Two-sided bounds on the ionization energies of ScH₃

ScH₃ is trigonal planar, in the yz plane with one bond along z. It has Sc–H = 1.81 Å. Ĥ is the Coulomb Hamiltonian of 6 electrons (18 more are frozen) in 9 orbitals: 4a₁′² 3e′⁴ of Hartree–Fock (RHF) in def2-TZVP, and the 6 virtual combinations closest to the MINAO space. Its rounded integrals define a finite-basis problem, not the continuum one. Energies are in eV, with totals counted from E(RHF) = −761.447 Eh. The Fock levels are 4a₁′ −11.97 (62% on H), 3e′ −10.75 (82% on H), 5a₁′ 1.43 (99% on Sc), 1e″ 2.84 (100% on Sc), 4e′ 4.63 (83% on Sc) and 6a₁′ 8.65 (65% on Sc). Percentages are uncertified weights of orbitals on sets of like atoms and, below, of vectors in excitations i → a of the RHF determinant (only the largest are listed).

ψ is the lowest of 690 ¹A₁ states (in C₂v). Bound the vertical ionization energies I₁ ≤ I₂ ≤ …, counted within each symmetry, to ²B₂ states of ScH₃⁺ in the same orbitals, with trial spaces of up to n + 1 holes and n particles (1h, 2h1p, …) and sharp floors under higher levels. Bounds are rounded outwards. Widths are taken from the printed bounds; other table entries, intermediate steps and diagnostics use unrounded values.

As exceptions, the intervals for I + ε and comparisons between bounds come from the printed numbers. In the tables, the Ritz value θ₁ is an upper bound, and so is rounded up.

A converged Temple bound fixes ψ's energy at −0.4749. Counted from there, Ritz values θ_j are upper bounds on I_j. Let W be the Gram matrix of their residuals, with W₁₁ = σ₁². Let β_m be level m + 1, rounded down after an untimed diagonalization and proved by a Cholesky factorization, so that I_(m+1) ≥ β_m. If θ_m < β_m, the eigenvalues of the m×m matrix θ_j δ_jk − W_jk/√((β_m − θ_j)(β_m − θ_k)) are lower bounds on I₁ to I_m (Lehmann; Temple for m = 1).

²B₂ has 481 states, beginning with 86% 3e′ hole, 86% 3e′² → 5a₁′, 61% 3e′² → 5a₁′ and 77% 4a₁′ 3e′ → 5a₁′, and β₁ = 12.62, β₂ = 12.93 and β₃ = 13.83. The bare 3e′ hole has θ = 10.750 + 0.475, and 58% of its variance is from 2h1p terms; its largest part is 18% 4a₁′ 3e′ → 6a₁′. At 4h3p, θ₁ = 9.836, θ₂ = 12.643, W₁₁ = 0.2497, W₂₂ = 0.5873 and |W₁₂| = 0. Temple gives I₁ ≥ 9.836 − 0.2497/(12.62 − 9.836) ≈ 9.74. For m = 2 the diagonal is 9.836 − 0.2497/3.094 = 9.76 and 12.643 − 0.5873/0.287 = 10.60, so I₁ ≥ 9.75 and I₂ ≥ 10.59.
space | size | ms | θ₁ | σ₁ | I₁ ≥ (m = 1) | I₁ ≥ (m = 2) | I₁ ≥ (m = 3) | I₂ without β₁
1h | 1 | 0.6 | 11.23 | 4.19 | −1.35 | – | – | –
2h1p | 18 | 0.7 | 10.41 | 3.50 | 4.87 | – | – | ≤ 14.01
3h2p | 101 | 1 | 9.88 | 1.15 | 9.38 | −44.07 | 5.30 | [9.43, 12.84]
4h3p | 272 | 5 | 9.837 | 0.500 | 9.746 | 9.755 | 9.773 | [12.14, 12.65]
5h4p | 430 | 11 | 9.8309 | 0.104 | 9.8269 | 9.8273 | 9.8281 | [12.6178, 12.6273]
At 5h4p, m = 3 is 1.4 times as tight as Temple. At 3h2p, m = 2 is 110 times looser than Temple.

The best bounds, including those from β, compare with Koopmans' theorem (ε is the Fock level, as rounded) as follows, for the distinct tabulated levels enclosed to within 2 eV:
state | largest part | I | width/I | Koopmans' −ε | I + ε
1 ²B₂ | 86% 3e′ hole | [9.8281, 9.8309] | 0.028% | 10.75 | [−0.9219, −0.9191]
2 ²B₂ | 86% 3e′² → 5a₁′ | [12.62, 12.6273] | 0.058% | – | –